From DQG towards DQG+T1+T2, one inequality at a time: H₂GeNH with Ge–H2 at 1.8 Å, (8e, 7o)

The model geometry is planar Cs, with these bond lengths in Å: Ge–N 1.70; N–H1 1.02; Ge–H2 1.53; Ge–H3 1.55. Angles: H2–Ge–N 117°, H3–Ge–N 130°, H1–N–Ge 114°. Dihedral: H2–Ge–N–H1 180°. From there Ge–H2 is set to 1.8 Å, the pieces moving rigidly. H is the Coulomb Hamiltonian of 8 electrons in the 7 natural orbitals of a ¹A′ CASSCF/cc-pVDZ solution, with 17 inner orbitals (13 a′, 4 a″) kept full. This finite model is defined by its integrals in double precision, and its lower bounds say nothing about the continuum.

Orbitals (Cs labels; main atomic weights):
1 (a′): σ(Ge–N, N–H1); N 2p 57%, N 2s 20%
2 (a′): σ(Ge–N, Ge–H2); N 2p 30%, H2 1s 30%, Ge 4s 22%
3 (a′): σ(Ge–N, Ge–H2); N 2p 39%, Ge 4p 34%
4 (a″): π(Ge–N); N 2p 63%, Ge 4p 36%
5 (a″): π*(Ge–N); Ge 4p 60%, N 2p 36%
6 (a′): σ*(Ge–N, Ge–H2); Ge 4s 37%, H2 1s 26%, N 2p 15%
7 (a′): σ*(Ge–N, Ge–H2); Ge 4p 51%, H2 1s 18%, non-valence 12%

The determinant Φ with occupations |2222000⟩ lies at −2131.4319 hartree. E is H's lowest singlet eigenvalue, in millihartree (mEh) from there, and −E will be called the correlation energy. Starting from the DQG lower bound, how much does each short violated inequality of type T1 or T2 buy?

Energy bounds are rounded outwards (lower ones down, upper ones up). The gaps and percentages that follow come from the printed numbers.

⟨H⟩ is linear in the one- and two-electron density matrices (the moments), so its minimum under conditions that every state obeys is a lower bound, here certified in interval arithmetic. The minimizing moments are called the optimum. With annihilators a, occupations n = a†a and their total N, ⟨B†B⟩ ≥ 0 for any linear combination B of monomials aa (D), a†a† (Q) or a†a (G). For aaa (T1) or a†aa (T2), the three-electron terms cancel in ⟨B†B + BB†⟩ ≥ 0. The moments are spin-invariant, and obey the sum rules ⟨X(N − 8)⟩ = ⟨XS_z⟩ = 0 for X = 1 or a†a.

Full CI (260 ¹A′ functions) gives a state Ψ with the leading weights |2222000⟩ 0.918, |2220200⟩ 0.031, |2112011⟩ 0.0091, |2211110⟩ 0.0056, |2211101⟩ 0.0053, |2202020⟩ 0.0048 and occupations 1.993, 1.967, 1.960, 1.912, 0.088, 0.048, 0.032. Ψ proves E ≤ −94.588 and is numerically exact, so a lower bound's gap to that is its own slack. DQG gives E ≥ −100.97, a gap of 6.7% of the correlation energy, and DQG+T1+T2 gives E ≥ −95.069 (0.51%, in 1.3 s). Each step below finds a few monomials that expose a violation in the last optimum, imposes the condition on all their combinations (a small block of its matrix), and minimizes again. Progress is given as a share of the way from DQG to DQG+T1+T2. Moments are uncertified, and those of the DQG optimum include the occupations 1.989, 1.962, 1.957, 1.902, 0.104, 0.051, 0.035.

Step 1. The optimum violates T1 on orbitals 2 [σ(Ge–N, Ge–H2)], 4 [π(Ge–N)] and 5 [π*(Ge–N)]. Take B₁ = a₅↑a₂↓a₂↑ and B₂ = a₅↑a₄↓a₄↑ (braces are anticommutators).
rounded mean of | Ψ | DQG
{B₁†, B₁} = n₂↑n₂↓n₅↑ + (1−n₂↑)(1−n₂↓)(1−n₅↑) = 1 − n₂↑ − n₂↓ − n₅↑ + n₂↑n₂↓ + n₂↑n₅↑ + n₂↓n₅↑ | 0.0455 | 0.0420
{B₂†, B₂} = n₄↑n₄↓n₅↑ + (1−n₄↑)(1−n₄↓)(1−n₅↑) | 0.0012 | 0.0000
{B₁†, B₂} = [n₅↑ + (1−n₅↑)]a†₂↑a†₂↓a₄↓a₄↑ = a†₂↑a†₂↓a₄↓a₄↑ | 0.0040 | 0.0097
In the last column B₂ has a mean square of about zero, which by Cauchy–Schwarz leaves no room for such a cross term. For B = B₁ − 3B₂, ⟨B†B + BB†⟩ = 0.0420 + 9×0.0000 − 6×0.0097 = −0.0162, against 0.0323 in Ψ. Then E ≥ −100.92, up by 0.05, and 0.8% of the way.

Step 2. The optimum violates T1 on orbitals 2 [σ(Ge–N, Ge–H2)], 4 [π(Ge–N)] and 5 [π*(Ge–N)]. For B = a₅↑a₄↑a₂↑, {B†, B} = n₂↑n₄↑n₅↑ + (1−n₂↑)(1−n₄↑)(1−n₅↑) = 1 − n₂↑ − n₄↑ − n₅↑ + n₂↑n₄↑ + n₂↑n₅↑ + n₄↑n₅↑ has the mean 0.0010 in Ψ, but −0.0007 in that optimum. Then E ≥ −100.91, up by 0.01, and 1.0% of the way.

Step 3. The optimum violates T1 on orbitals 2, 3 [σ(Ge–N, Ge–H2)] and 6, 7 [σ*(Ge–N, Ge–H2)]. Take B₁ = a₆↓a₃↑a₂↑ and B₂ = a₇↓a₃↑a₂↑.
rounded mean of | Ψ | after step 2
{B₁†, B₁} = n₂↑n₃↑n₆↓ + (1−n₂↑)(1−n₃↑)(1−n₆↓) = 1 − n₂↑ − n₃↑ − n₆↓ + n₂↑n₃↑ + n₂↑n₆↓ + n₃↑n₆↓ | 0.0062 | 0.0054
{B₂†, B₂} = n₂↑n₃↑n₇↓ + (1−n₂↑)(1−n₃↑)(1−n₇↓) | 0.0057 | 0.0034
{B₁†, B₂} = [n₂↑n₃↑ − (1−n₂↑)(1−n₃↑)]a†₆↓a₇↓ = −(1 − n₂↑ − n₃↑)a†₆↓a₇↓ | −0.0036 | −0.0050
In the last column the cross term's size exceeds the Cauchy–Schwarz limit √(0.0054×0.0034) = 0.0043. For B = B₁ + B₂, ⟨B†B + BB†⟩ = 0.0054 + 0.0034 − 2×0.0050 = −0.0012, against 0.0047 in Ψ. Then E ≥ −100.90, up by 0.01, and 1.2% of the way.

Step 4. The optimum violates T1 on orbitals 2, 3 [σ(Ge–N, Ge–H2)], 5 [π*(Ge–N)] and 6, 7 [σ*(Ge–N, Ge–H2)]. Take B₁ = a₆↑a₅↑a₃↑, B₂ = a₇↑a₅↑a₂↑ and B₃ = a₆↑a₅↑a₂↑.
rounded mean of | Ψ | after step 3
{B₁†, B₁} = n₃↑n₅↑n₆↑ + (1−n₃↑)(1−n₅↑)(1−n₆↑) = 1 − n₃↑ − n₅↑ − n₆↑ + n₃↑n₅↑ + n₃↑n₆↑ + n₅↑n₆↑ | 0.0072 | 0.0092
{B₂†, B₂} = n₂↑n₅↑n₇↑ + (1−n₂↑)(1−n₅↑)(1−n₇↑) | 0.0103 | 0.0067
{B₃†, B₃} = n₂↑n₅↑n₆↑ + (1−n₂↑)(1−n₅↑)(1−n₆↑) | 0.0069 | 0.0062
{B₁†, B₂} = [n₅↑ + (1−n₅↑)]a†₃↑a†₆↑a₇↑a₂↑ = a†₃↑a†₆↑a₇↑a₂↑ | −0.0075 | −0.0073
{B₁†, B₃} = [n₅↑n₆↑ − (1−n₅↑)(1−n₆↑)]a†₃↑a₂↑ = −(1 − n₅↑ − n₆↑)a†₃↑a₂↑ | −0.0007 | −0.0052
{B₂†, B₃} = [n₂↑n₅↑ − (1−n₂↑)(1−n₅↑)]a†₇↑a₆↑ = −(1 − n₂↑ − n₅↑)a†₇↑a₆↑ | −0.0023 | 0.0001
For B = B₁ + B₂ + B₃, the last column gives ⟨B†B + BB†⟩ = 0.0092 + 0.0067 + 0.0062 − 2×0.0073 − 2×0.0052 + 2×0.0001 = −0.0027, against 0.0034 in Ψ. Then E ≥ −100.83, up by 0.07, and 2.4% of the way.

Step 5. The optimum violates T1 on orbitals 1 [σ(Ge–N, N–H1)], 2, 3 [σ(Ge–N, Ge–H2)] and 6, 7 [σ*(Ge–N, Ge–H2)]. Take B₁ = a₆↑a₂↑a₁↑ and B₂ = a₇↑a₃↑a₁↑.
rounded mean of | Ψ | after step 4
{B₁†, B₁} = n₁↑n₂↑n₆↑ + (1−n₁↑)(1−n₂↑)(1−n₆↑) = 1 − n₁↑ − n₂↑ − n₆↑ + n₁↑n₂↑ + n₁↑n₆↑ + n₂↑n₆↑ | 0.0127 | 0.0114
{B₂†, B₂} = n₁↑n₃↑n₇↑ + (1−n₁↑)(1−n₃↑)(1−n₇↑) | 0.0064 | 0.0041
{B₁†, B₂} = [n₁↑ + (1−n₁↑)]a†₂↑a†₆↑a₇↑a₃↑ = a†₂↑a†₆↑a₇↑a₃↑ | −0.0081 | −0.0081
In the last column the cross term's size exceeds the Cauchy–Schwarz limit √(0.0114×0.0041) = 0.0068. For B = B₁ + 2B₂, ⟨B†B + BB†⟩ = 0.0114 + 4×0.0041 − 4×0.0081 = −0.0046, against 0.0059 in Ψ. Then E ≥ −100.71, up by 0.12, and 4.4% of the way.

Step 6. The optimum violates T1 on orbitals 2, 3 [σ(Ge–N, Ge–H2)], 4 [π(Ge–N)] and 5 [π*(Ge–N)]. Take B₁ = a₅↑a₄↑a₃↑ and B₂ = a₅↑a₄↑a₂↑.
rounded mean of | Ψ | after step 5
{B₁†, B₁} = n₃↑n₄↑n₅↑ + (1−n₃↑)(1−n₄↑)(1−n₅↑) = 1 − n₃↑ − n₄↑ − n₅↑ + n₃↑n₄↑ + n₃↑n₅↑ + n₄↑n₅↑ | 0.0015 | 0.0016
{B₂†, B₂} = n₂↑n₄↑n₅↑ + (1−n₂↑)(1−n₄↑)(1−n₅↑) | 0.0010 | 0.0000
{B₁†, B₂} = [n₄↑n₅↑ − (1−n₄↑)(1−n₅↑)]a†₃↑a₂↑ = −(1 − n₄↑ − n₅↑)a†₃↑a₂↑ | 0.0006 | −0.0015
In the last column B₂ has a mean square of about zero, which by Cauchy–Schwarz leaves no room for such a cross term. For B = B₁ + B₂, ⟨B†B + BB†⟩ = 0.0016 + 0.0000 − 2×0.0015 = −0.0014, against 0.0037 in Ψ. Then E ≥ −100.68, up by 0.03, and 4.9% of the way.

Step 7. The optimum violates T1 on orbitals 2, 3 [σ(Ge–N, Ge–H2)] and 6, 7 [σ*(Ge–N, Ge–H2)]. Take B₁ = a₇↑a₆↑a₃↓ and B₂ = a₇↑a₆↑a₂↓.
rounded mean of | Ψ | after step 6
{B₁†, B₁} = n₃↓n₆↑n₇↑ + (1−n₃↓)(1−n₆↑)(1−n₇↑) = 1 − n₃↓ − n₆↑ − n₇↑ + n₃↓n₆↑ + n₃↓n₇↑ + n₆↑n₇↑ | 0.0058 | 0.0043
{B₂†, B₂} = n₂↓n₆↑n₇↑ + (1−n₂↓)(1−n₆↑)(1−n₇↑) | 0.0036 | 0.0033
{B₁†, B₂} = [n₆↑n₇↑ − (1−n₆↑)(1−n₇↑)]a†₃↓a₂↓ = −(1 − n₆↑ − n₇↑)a†₃↓a₂↓ | −0.0039 | −0.0045
In the last column the cross term's size exceeds the Cauchy–Schwarz limit √(0.0043×0.0033) = 0.0038. For B = B₁ + B₂, ⟨B†B + BB†⟩ = 0.0043 + 0.0033 − 2×0.0045 = −0.0014, against 0.0016 in Ψ. Then E ≥ −100.68, with no visible gain.

Step 8. The optimum violates T1 on orbitals 1 [σ(Ge–N, N–H1)], 2, 3 [σ(Ge–N, Ge–H2)] and 6, 7 [σ*(Ge–N, Ge–H2)]. Take B₁ = a₇↑a₃↑a₁↓, B₂ = a₆↓a₃↑a₂↑ and B₃ = a₇↓a₃↑a₂↑.
rounded mean of | Ψ | after step 7
{B₁†, B₁} = n₁↓n₃↑n₇↑ + (1−n₁↓)(1−n₃↑)(1−n₇↑) = 1 − n₁↓ − n₃↑ − n₇↑ + n₁↓n₃↑ + n₁↓n₇↑ + n₃↑n₇↑ | 0.0078 | 0.0072
{B₂†, B₂} = n₂↑n₃↑n₆↓ + (1−n₂↑)(1−n₃↑)(1−n₆↓) | 0.0062 | 0.0057
{B₃†, B₃} = n₂↑n₃↑n₇↓ + (1−n₂↑)(1−n₃↑)(1−n₇↓) | 0.0057 | 0.0046
{B₁†, B₂} = [n₃↑ + (1−n₃↑)]a†₁↓a†₇↑a₆↓a₂↑ = a†₁↓a†₇↑a₆↓a₂↑ | −0.0014 | −0.0017
{B₁†, B₃} = [n₃↑ + (1−n₃↑)]a†₁↓a†₇↑a₇↓a₂↑ = a†₁↓a†₇↑a₇↓a₂↑ | −0.0017 | −0.0022
{B₂†, B₃} = [n₂↑n₃↑ − (1−n₂↑)(1−n₃↑)]a†₆↓a₇↓ = −(1 − n₂↑ − n₃↑)a†₆↓a₇↓ | −0.0036 | −0.0051
For B = B₁ + 2B₂ + 2B₃, the last column gives ⟨B†B + BB†⟩ = 0.0072 + 4×0.0057 + 4×0.0046 − 4×0.0017 − 4×0.0022 − 8×0.0051 = −0.0080, against 0.0142 in Ψ. Then E ≥ −100.63, up by 0.05, and 5.8% of the way.

Some later steps, taken in the same way:
step | type | the block's lowest eigenvalue | E ≥ | of the way | gap over −E
10 | T1 | −0.00062 | −100.60 | 6.3% | 6.4%
15 | T2 | −0.00094 | −100.54 | 7.3% | 6.3%
20 | T2 | −0.00079 | −100.40 | 9.7% | 6.1%
30 | T1 | −0.00041 | −100.11 | 15% | 5.8%
40 | T2 | −0.00010 | −99.96 | 17% | 5.7%

At step 10, withdrawing the block of step 1, 2, 3, 4, 5, 6, 7 or 8 would cost 0.06, under 0.01, under 0.01, 0.20, 0.13, 0.02, 0.01 or 0.03 mEh. After step 40, the whole matrices still have an eigenvalue of −0.0050 in T1 and −0.0087 in T2.